CO₂²¹⁺ as an equilateral triangle, lowest π state: a lower bound from the local energy, built term by term

An electron moves around these fixed nuclei, with positions (x, y, z) in bohr:
  1: charge 6 at (0.429, 0, 0)
  2: charge 8 at (−0.09, 0.3, 0)
  3: charge 8 at (−0.09, −0.3, 0)
E is the lowest level that is odd in z. In atomic units, without the constant repulsion between the nuclei, H = −∇²/2 + V, where V is the sum over the nuclei of −(charge)/(distance from the nucleus). The lowest such state is χ = z times a positive function, as it has no nodes beyond those that its symmetry forces. Since ∇²χ = 0, ∇²(χf) = χΔf, where Δf = ∇²f + 2∇χ·∇f/χ.
A variational calculation with many Gaussians gives E ≈ −31.014 (computed). The task is to prove a lower bound without a basis set.

Terms that are alike share a coefficient, and are written as sums:
  Σ is over all the nuclei
  Σ_A is over nucleus 1
  Σ_B is over nuclei 2 and 3
  Σ_K is over the pairs (1, 2) and (1, 3), 0.60 apart
  Σ_L is over the pair (2, 3), 0.60 apart
  Σ_T is over the triple (1, 2, 3)
Inside a sum, a, b and d are the electron's distances from the first, second and third nucleus. So |∇a| = 1 and Δa = 4/a, and c = ∇a·∇b is the cosine of the angle between the directions to the two nuclei. Also r² = x² + y² + z².

The local energy of φ = χ exp(−S) is
  W = Hφ/φ = V + ΔS/2 − |∇S|²/2.
For any state ψ of this symmetry, integration by parts gives ⟨ψ|H − W|ψ⟩ = ∫|∇ψ − ψ∇φ/φ|²/2 ≥ 0, so E ≥ inf W (Barta's inequality). Here S must be finite inside the region. It may have cusps, but no kink across a surface, which would add a delta function to W. W is concave in the coefficients of S, so optimizing them is a convex problem with one constraint for each configuration, and only a few constraints are active. Adding a multiple of f to S changes W at the rate Δf/2 − ∇S·∇f. It can raise the best bound by at most its coefficient times the sum of these rates, weighted by the active constraints' Lagrange multipliers. Limits are for ε → 0⁺. Where W diverges, the constraint is that its leading coefficient is not negative, and the rates are those of that coefficient. The rates use the printed coefficients. Multipliers and optimized values are only computed. The multipliers add up to 1, apart from those where W diverges, and negligible ones are left out. “Proved” means that W ≥ the bound was verified for all configurations by interval arithmetic on boxes, with 1/r as a coordinate far away, and with each pole bounded through its coefficient. Proved bounds are rounded down, and the gaps and their percentages come from the bounds and E as printed.

Start with S = α Σ_A(a) + β Σ_B(a), a product of orbitals on all the nuclei. W's poles at the nuclei must not be negative, so α ≥ 3 and β ≥ 4. But far away all the ∇a are parallel, so |∇S|² tends to at least 121, and the best bound is only −121/2. S needs each cusp only near its own nucleus.

Each new term comes from a scan of simple ones, with additive constants sized from the variational calculation. Every candidate in turn is added, with all the coefficients roughly optimized, and one is picked by how close its bound comes to the computed E, with a penalty for a long formula. The other candidates shown are sampled afterwards, favouring those that gain, but leaving out any that beat it or nearly tie. Pairs of the candidates shown are tried too, though some may be skipped. A pair is kept only if it looks clearly better than those tried that include the term picked and have no tiny coefficient. The search also tries dropping a term that it added earlier, or changing any additive constant in it. These tries are reported only when they are adopted.

Round 1. About 190 candidates are tried for a term γf, including these:
  f = ln(Σ(1/(1 + a²))), for which, with m for the sum, ∇m = Σ((−2a/(1 + a²)²)∇a), Δm = Σ(8a²/(1 + a²)³ − 10/(1 + a²)²) and Δf = Δm/m − |∇m|²/m².
  f = ln(0.7 Σ_A(exp(−5a)) + Σ_B(exp(−5a))).
  f = ln(0.5 Σ_A(exp(−2a)) + Σ_B(exp(−2a))).
  f = Σ_L(ab/(0.5 + a + b)), Δf = Σ_L(4a/(b(0.5 + a + b)) + 4b/(a(0.5 + a + b)) + 2c/(0.5 + a + b) − 2a(3 + c)/(0.5 + a + b)² − 2b(3 + c)/(0.5 + a + b)² + 4ab(1 + c)/(0.5 + a + b)³).
  f = ln(Σ(exp(−3a))), for which, with m for the sum, ∇m = Σ((−3 exp(−3a))∇a), Δm = Σ((9 − 12/a) exp(−3a)) and Δf = Δm/m − |∇m|²/m².
  f = y²/(0.05 + r²), Δf = 2/(0.05 + r²) − 18y²/(0.05 + r²)² + 8r²y²/(0.05 + r²)³.
  f = Σ_K(ln(a² + b²)), Δf = Σ_K(20/(a² + b²) − 4a²/(a² + b²)² − 4b²/(a² + b²)² − 8abc/(a² + b²)²).
With all the coefficients optimized again:
  f | best γ | bound
  ln(Σ(1/(1 + a²))) | no gain (meaning under about 1% of what is left to gain)
  ln(0.7 Σ_A(exp(−5a)) + Σ_B(exp(−5a))) | −0.56 | −32.3
  ln(0.5 Σ_A(exp(−2a)) + Σ_B(exp(−2a))) | −2.9 | −31.7
  Σ_L(ab/(0.5 + a + b)) | 8.6 | −39.5
  ln(Σ(exp(−3a))) | −1.4 | −32.0
  y²/(0.05 + r²) | no gain
  Σ_K(ln(a² + b²)) | no gain
Keep ln(0.5 Σ_A(exp(−2a)) + Σ_B(exp(−2a))), so that S = α Σ_A(a) + β Σ_B(a) + γ ln(0.5 Σ_A(exp(−2a)) + Σ_B(exp(−2a))).
With γ = −2.93, β = 0.23 and α = 0.54, E ≥ −31.71 is proved, which leaves a gap of 0.70 to the computed E.
At the optimum, the active constraints are:
  (1) (0.05, 0, 0.37), 0.50 from nuclei 2 and 3: multiplier 0.74
  (2) (−0.32, 0.36, 0), 0.24 from nucleus 2: multiplier 0.18
  (3) (0.62, 0, 0), 0.19 from nucleus 1: multiplier 0.08

Round 2. About 180 candidates are tried for a term δf, including these:
  f = x/(0.5 + r²)², Δf = 24r²x/(0.5 + r²)⁴ − 28x/(0.5 + r²)³.
  f = Σ_L(ab/(0.1 + a + b)), Δf = Σ_L(4a/(b(0.1 + a + b)) + 4b/(a(0.1 + a + b)) + 2c/(0.1 + a + b) − 2a(3 + c)/(0.1 + a + b)² − 2b(3 + c)/(0.1 + a + b)² + 4ab(1 + c)/(0.1 + a + b)³).
  f = Σ_B(a²/(1 + a)), Δf = Σ_B(10/(1 + a) − 8a/(1 + a)² + 2a²/(1 + a)³).
  f = x²/(0.05 + r²), Δf = 2/(0.05 + r²) − 18x²/(0.05 + r²)² + 8r²x²/(0.05 + r²)³.
  f = Σ_T(abd/(a + b + d)²).
  f = Σ_L(1/(a + b)), Δf = Σ_L(−4/(a(a + b)²) − 4/(b(a + b)²) + 4(1 + c)/(a + b)³).
  f = Σ_T(ln(a + b + d)).
With all the coefficients optimized again:
  f | rates at (1), (2), (3) | weighted sum | best δ | bound
  x/(0.5 + r²)² | −1.4, 9.1, −1.7 | 0.47 | no gain
  Σ_L(ab/(0.1 + a + b)) | −0.23, 0.72, −1.8 | −0.18 | −0.20 | −31.67
  Σ_B(a²/(1 + a)) | 0.81, 0.31, −4.3 | 0.31 | 0.69 | −31.49
  x²/(0.05 + r²) | 5.0, −8.8, −11 | 1.2 | no gain
  Σ_T(abd/(a + b + d)²) | −0.12, 0.16, 0.44 | −0.025 | no gain
  Σ_L(1/(a + b)) | 2.2, 3.3, 3.8 | 2.5 | 0.069 | −31.54
  Σ_T(ln(a + b + d)) | −0.48, −3.1, −3.1 | −1.2 | −0.27 | −31.45
Keep Σ_T(ln(a + b + d)), so that S = α Σ_A(a) + β Σ_B(a) + γ ln(0.5 Σ_A(exp(−2a)) + Σ_B(exp(−2a))) + δ Σ_T(ln(a + b + d)).
With δ = −0.27, γ = −2.97, β = 0.38 and α = 0.69, E ≥ −31.46 is proved, which leaves a gap of 0.45.
At the optimum, the active constraints are:
  (1) (0.09, 0, 0.32), 0.47 from nuclei 1, 2 and 3: multiplier 0.49
  (2) (−0.39, 0.4, 0), 0.32 from nucleus 2: multiplier 0.34
  (3) (0.68, 0, 0), 0.25 from nucleus 1: multiplier 0.09
  (4) (0.1, 0, 0), 0.33 from nucleus 1: multiplier 0.08

Round 3. About 170 candidates are tried for a term ηf, including these:
  f = (x³ − 3xy²)/(0.5 + r²)³, Δf = −66x³/(0.5 + r²)⁴ + 198xy²/(0.5 + r²)⁴ + 48r²x³/(0.5 + r²)⁵ − 144r²xy²/(0.5 + r²)⁵.
  f = (x³ − 3xy²)/(0.2 + r²)³, Δf = −66x³/(0.2 + r²)⁴ + 198xy²/(0.2 + r²)⁴ + 48r²x³/(0.2 + r²)⁵ − 144r²xy²/(0.2 + r²)⁵.
  f = Σ_L(ln(0.2 + (a − b)²)), Δf = Σ_L(8(a − b)/(a(0.2 + (a − b)²)) − 8(a − b)/(b(0.2 + (a − b)²)) + 4(1 − c)/(0.2 + (a − b)²) + 8(a − b)²(c − 1)/(0.2 + (a − b)²)²).
  f = Σ_K(1/(0.2 + ab)), Δf = Σ_K(−4a/(b(0.2 + ab)²) − 4b/(a(0.2 + ab)²) − 2c/(0.2 + ab)² + 2a²/(0.2 + ab)³ + 2b²/(0.2 + ab)³ + 4abc/(0.2 + ab)³).
  f = y²/(0.2 + r²)², Δf = 2/(0.2 + r²)² − 36y²/(0.2 + r²)³ + 24r²y²/(0.2 + r²)⁴.
  f = ln(Σ(1/(1 + a))), for which, with m for the sum, ∇m = Σ((−1/(1 + a)²)∇a), Δm = Σ(2/(1 + a)³ − 4/(a(1 + a)²)) and Δf = Δm/m − |∇m|²/m².
With all the coefficients optimized again:
  f | rates at (1), (2), (3), (4) | weighted sum | best η | bound
  (x³ − 3xy²)/(0.5 + r²)³ | −0.18, −7.0, −8.3, −0.69 | −3.3 | −0.015 | −31.42
  (x³ − 3xy²)/(0.2 + r²)³ | −1.8, −20, −14, −19 | −10 | −0.0032 | −31.43
  Σ_L(ln(0.2 + (a − b)²)) | 8.0, −6.0, 2.6, 14 | 3.2 | 0.048 | −31.35
  Σ_K(1/(0.2 + ab)) | −1.1, 24, 21, −66 | 4.2 | 0.0066 | −31.43
  y²/(0.2 + r²)² | 10, −2.5, 2.3, 23 | 6.1 | 0.033 | −31.28
  ln(Σ(1/(1 + a))) | −0.392, 1.36, 1.03, −3.74 | 0.064 | 1.0 | −31.39
Keep y²/(0.2 + r²)², so that S = α Σ_A(a) + β Σ_B(a) + γ ln(0.5 Σ_A(exp(−2a)) + Σ_B(exp(−2a))) + δ Σ_T(ln(a + b + d)) + ηy²/(0.2 + r²)².
With η = 0.033, δ = −0.3, γ = −3.07, β = 0.33 and α = 0.633, E ≥ −31.28 is proved, which leaves a gap of 0.27.
At the optimum, the active constraints are:
  (1) (0.072, 0.193, 0.334), 0.39 from nucleus 2: multiplier 0.49
  (2) (−0.368, 0.44, 0.001), 0.31 from nucleus 2: multiplier 0.31
  (3) (0.12, 0.09, 0), 0.30 from nucleus 2: multiplier 0.11
  (4) (0.16, 0, 0.42), 0.50 from nucleus 1: multiplier 0.09

Round 4. About 150 candidates are tried for a term ζf, including these:
  f = 1/Σ(1/(0.2 + a)), for which, with m for the sum, ∇m = Σ((−1/(0.2 + a)²)∇a), Δm = Σ(2/(0.2 + a)³ − 4/(a(0.2 + a)²)) and Δf = 2|∇m|²/m³ − Δm/m².
  f = (x³ − 3xy²)/(0.5 + r²)², Δf = −44x³/(0.5 + r²)³ + 132xy²/(0.5 + r²)³ + 24r²x³/(0.5 + r²)⁴ − 72r²xy²/(0.5 + r²)⁴.
  f = Σ_L(1/(a + b)).
  f = y²/(0.5 + r²), Δf = 2/(0.5 + r²) − 18y²/(0.5 + r²)² + 8r²y²/(0.5 + r²)³.
  f = ln(Σ(1/(1 + a)²)), for which, with m for the sum, ∇m = Σ((−2/(1 + a)³)∇a), Δm = Σ(6/(1 + a)⁴ − 8/(a(1 + a)³)) and Δf = Δm/m − |∇m|²/m².
With all the coefficients optimized again:
  f | rates at (1), (2), (3), (4) | weighted sum | best ζ | bound
  1/Σ(1/(0.2 + a)) | −0.053, −0.57, 1.4, −0.33 | −0.078 | −0.89 | −31.230
  (x³ − 3xy²)/(0.5 + r²)² | 0.77, −7.7, 0.18, −0.30 | −2.0 | −0.022 | −31.249
  Σ_L(1/(a + b)) | 2.4, 5.2, −14, 3.3 | 1.5 | 0.034 | −31.249
  y²/(0.5 + r²) | 0.32, −3.1, 1.5, 1.4 | −0.51 | −0.027 | −31.273
  ln(Σ(1/(1 + a)²)) | 0.22, 2.6, −7.0, 1.4 | 0.27 | 0.45 | −31.197
Keep ln(Σ(1/(1 + a)²)), so that S = α Σ_A(a) + β Σ_B(a) + γ ln(0.5 Σ_A(exp(−2a)) + Σ_B(exp(−2a))) + δ Σ_T(ln(a + b + d)) + ηy²/(0.2 + r²)² + ζ ln(Σ(1/(1 + a)²)).
With ζ = 0.46, η = 0.035, δ = −0.23, γ = −3.36, β = 0.247 and α = 0.68, E ≥ −31.206 is proved, which leaves a gap of 0.19.
At the optimum, the active constraints are:
  (1) (0.18, 0, 0.43), 0.50 from nucleus 1: multiplier 0.436
  (2) (−0.345, 0.374, 0), 0.27 from nucleus 2: multiplier 0.27
  (3) (0.09, 0.18, 0.24), 0.32 from nucleus 2: multiplier 0.18
  (4) (0.12, 0.12, 0), 0.28 from nucleus 2: multiplier 0.09
  (5) (−0.8/ε, 0.6/ε, 0.1/ε), far away: multiplier 0.02
  (6) (0.58, 0, 0), 0.15 from nucleus 1: multiplier 0.004

Round 5. About 150 candidates are tried for a term κf, including these:
  f = 1/Σ(a), for which, with m for the sum, ∇m = Σ((1)∇a), Δm = Σ(4/a) and Δf = 2|∇m|²/m³ − Δm/m².
  f = x/(0.2 + r²)², Δf = 24r²x/(0.2 + r²)⁴ − 28x/(0.2 + r²)³.
  f = x²y²/(0.2 + r²)², Δf = 2x²/(0.2 + r²)² + 2y²/(0.2 + r²)² − 52x²y²/(0.2 + r²)³ + 24r²x²y²/(0.2 + r²)⁴.
  f = ln(10 Σ_A(exp(−4a)) + Σ_B(exp(−4a))).
  f = Σ_L((a − b)²/(a + b)²), Δf = Σ_L(8(a − b)/(a(a + b)²) − 8(a − b)/(b(a + b)²) + 4(1 − c)/(a + b)² − 8(a − b)²/(a(a + b)³) − 8(a − b)²/(b(a + b)³) + 12(1 + c)(a − b)²/(a + b)⁴).
  f = ln(Σ(1/(0.2 + a))), for which, with m for the sum, ∇m = Σ((−1/(0.2 + a)²)∇a), Δm = Σ(2/(0.2 + a)³ − 4/(a(0.2 + a)²)) and Δf = Δm/m − |∇m|²/m².
With all the coefficients optimized again:
  f | rates at (1), (2), (3), (4), (5), (6) | weighted sum | best κ | bound
  1/Σ(a) | 1.90, 2.63, −1.89, −14.0, 0, 1.73 | −0.055 | no gain
  x/(0.2 + r²)² | −2.1, 7.4, −30, −140, 0, 9.6 | −17 | −0.0033 | −31.160
  x²y²/(0.2 + r²)² | 0.19, −3.8, 0.17, −0.000093, 0, 1.2 | −0.91 | −0.024 | −31.181
  ln(10 Σ_A(exp(−4a)) + Σ_B(exp(−4a))) | 1.1, 5.6, −7.8, −24, 32, −26 | −1.0 | −0.020 | −31.185
  Σ_L((a − b)²/(a + b)²) | 0.74, −0.090, 0.56, 0.92, 0, 0.31 | 0.48 | 0.018 | −31.192
  ln(Σ(1/(0.2 + a))) | 2.0, 1.7, −1.6, −7.6, 0, −6.5 | 0.33 | 0.013 | −31.193
Keep x/(0.2 + r²)², so that S = α Σ_A(a) + β Σ_B(a) + γ ln(0.5 Σ_A(exp(−2a)) + Σ_B(exp(−2a))) + δ Σ_T(ln(a + b + d)) + ηy²/(0.2 + r²)² + ζ ln(Σ(1/(1 + a)²)) + κx/(0.2 + r²)².
With κ = −0.003, ζ = 0.38, η = 0.033, δ = −0.29, γ = −3.3, β = 0.2944 and α = 0.699, E ≥ −31.165 is proved, which leaves a gap of 0.15.

So far, S = 0.699 Σ_A(a) + 0.2944 Σ_B(a) − 3.3 ln(0.5 Σ_A(exp(−2a)) + Σ_B(exp(−2a))) − 0.29 Σ_T(ln(a + b + d)) + 0.033y²/(0.2 + r²)² + 0.38 ln(Σ(1/(1 + a)²)) − 0.003x/(0.2 + r²)²
gives E ≥ −31.165. The gap is 0.49% of the binding energy, −E.

The search went further. Those steps are left out, as each gained little or was not proved, but they did lead to a better bound. The best one proved is E ≥ −31.146, which leaves a gap of 0.13, and comes from
  S = 0.668 Σ_A(a) + 0.2716 Σ_B(a) − 3.34 ln(0.5 Σ_A(exp(−2a)) + Σ_B(exp(−2a))) − 0.285 Σ_T(ln(a + b + d)) + 0.028y²/(0.2 + r²)² + 0.4 ln(Σ(1/(1 + a)²)) − 0.004x/(0.2 + r²)² + 0.05y²/(0.5 + r²).